Classical spins with Kitaev, pseudo-dipolar and single-ion terms on the triangular lattice, with J₁, K₁, P₂ and A

The infinite triangular lattice consists of the integer points (x, y), with metric R² = x² + xy + y². Each site has a classical unit vector S in three dimensions, and each pair of class 1 has the energy J₁ S·S′ + K₁ S_γS′_γ and each pair of class 2 has the energy P₂(n·S)(n·S′). For the separation (x, y) from S to S′, n is the shortest integer vector along (x + y, −x, −y), and γ is the axis on which n vanishes. Each site adds A(S_x + S_y + S_z)².

class | R² | example | pairs per site
1 | 1 | (0,0) to (1,0) | 3
2 | 3 | (0,0) to (1,1) | 3

Bound the ground-state energy per site, E₀, for (J₁, K₁, P₂, A) = (−1, 6, −1, −1), (3, −1, 1, −3), (4, 6, 2, 1) and (1, −6, −2, −2).

Decimal bounds are rounded outwards (lower ones down, upper ones up). Gaps come from the printed bounds.

The Luttinger–Tisza method relaxes |S| = 1 on every site to ⟨|S|²⟩ = 1 on average. The energy is then a quadratic form in Fourier modes, so E₀ ≥ min λ(k), where λ is the lowest eigenvalue of Λ = ½ Σ M e^(ik·r), summed over the separations r, with M the matrix of a bond S·MS′ (and twice the single-ion matrix at r = 0). Here k·r = ux + vy. The nonzero upper entries are
Λ(x,x) = J₁(cos u + cos(u−v) + cos v) + K₁ cos(u−v) + P₂(cos(2u−v) + 4cos(u+v) + cos(u−2v)) + A
Λ(x,y) = −P₂(2cos(2u−v) + 2cos(u+v) − cos(u−2v)) + A
Λ(x,z) = P₂(cos(2u−v) − 2cos(u+v) − 2cos(u−2v)) + A
Λ(y,y) = J₁(cos u + cos(u−v) + cos v) + K₁ cos v + P₂(4cos(2u−v) + cos(u+v) + cos(u−2v)) + A
Λ(y,z) = −P₂(2cos(2u−v) − cos(u+v) + 2cos(u−2v)) + A
Λ(z,z) = J₁(cos u + cos(u−v) + cos v) + K₁ cos u + P₂(cos(2u−v) + cos(u+v) + 4cos(u−2v)) + A

Symmetric points of the zone, with some exact eigenvalues, are:
k₁ = (0°, 0°): 3J₁ + K₁ + 3A, 3J₁ + K₁ + 9P₂ (×2)
k₂ = (180°, 0°): −J₁ − K₁ − 9P₂, and two more
k₃ = (−120°, 120°): (6A − 3J₁ − K₁)/2, (18P₂ − 3J₁ − K₁)/2 (×2)

For (−1, 6, −1, −1), the largest singular value of M is 5 in class 1 and 6 in class 2, and the single-ion term is at least −3, so term by term E₀ ≥ −3·5 − 3·6 − 3 = −36.
In floating point, λ = −6, −8, −21/2 at the symmetric points. The least found is −11.1617, at k = (−106.3°, 106.3°). A grid of N steps along each reciprocal period misses at most B(2π/N)²/8, where B sums bounds on Λ's second derivatives in those phases. With B = 84, the grids N = 8, 64, 8192 (refined only where needed, in interval arithmetic) have the least λ = −10.2749, −11.1606, −11.16167, and so prove E₀ ≥ −16.8, −11.27, −11.1617. The eigenvector there is linearly polarized.
Noncoplanar spins, optimized in the 35-site cell with periods (1,1), (−17,18) (directions not listed), have energies per site, coupling by coupling, of (1.3149, −3.1607, −8.6456, −0.0264) and E ≤ −10.5178. So −11.1617 ≤ E₀ ≤ −10.5178. Relative to the size of the upper bound, the gaps were 242% (terms) and 6.1% (Luttinger–Tisza).

For (3, −1, 1, −3), the largest singular value of M is 3 in class 1 and 6 in class 2, and the single-ion term is at least −9, so term by term E₀ ≥ −3·3 − 3·6 − 9 = −36.
Here λ = −1, −11.7446, −13 at the symmetric points. The least found is −13, at k₃. With B = 92, the grids N = 8, 64, 8192 have the least λ = −12.7778, −12.9957, −13.0000, and so prove E₀ ≥ −19.9, −13.11, −13.0001.
Noncoplanar spins, optimized in the 26-site cell with periods (1,1), (13,−13) (directions not listed), have energies (−3.53837, 0.55647, −3.15587, −5.76701) and E ≤ −11.9047. So −13.0001 ≤ E₀ ≤ −11.9047. The gaps were 202% (terms) and 9.2% (Luttinger–Tisza).

For (4, 6, 2, 1), the largest singular value of M is 10 in class 1 and 12 in class 2, and the single-ion term is at least 0, so term by term E₀ ≥ −3·10 − 3·12 = −66.
Here λ = 21, −28, −6 at the symmetric points. The least found is −28, at k₂. With B = 176, the grids N = 8, 64, 8192 each have the least λ = −28, and so prove E₀ ≥ −41.6, −28.22, −28.0001.
Collinear spins with periods (1,0), (−1,2), pointing along [−1,1,0] at (0,0); [1,−1,0] at (0,1), have energies (−4, −6, −18, 0) and E = −28. So −28.0001 ≤ E₀ ≤ −28. The gaps were 136% (terms) and 0.00036% (Luttinger–Tisza, all from the grid and rounding).

For (1, −6, −2, −2), the largest singular value of M is 5 in class 1 and 12 in class 2, and the single-ion term is at least −6, so term by term E₀ ≥ −3·5 − 3·12 − 6 = −57.
Here λ = −21, −13, −33/2 at the symmetric points. The least found is −21, at k₁. With B = 164, the grids N = 8, 64, 8192 each have the least λ = −21, and so prove E₀ ≥ −33.7, −21.20, −21.0001.
Parallel spins along (−1,1,0) have energies (3, −6, −18, 0) and E = −21. So −21.0001 ≤ E₀ ≤ −21. The gaps were 171% (terms) and 0.00048% (Luttinger–Tisza, all from the grid and rounding).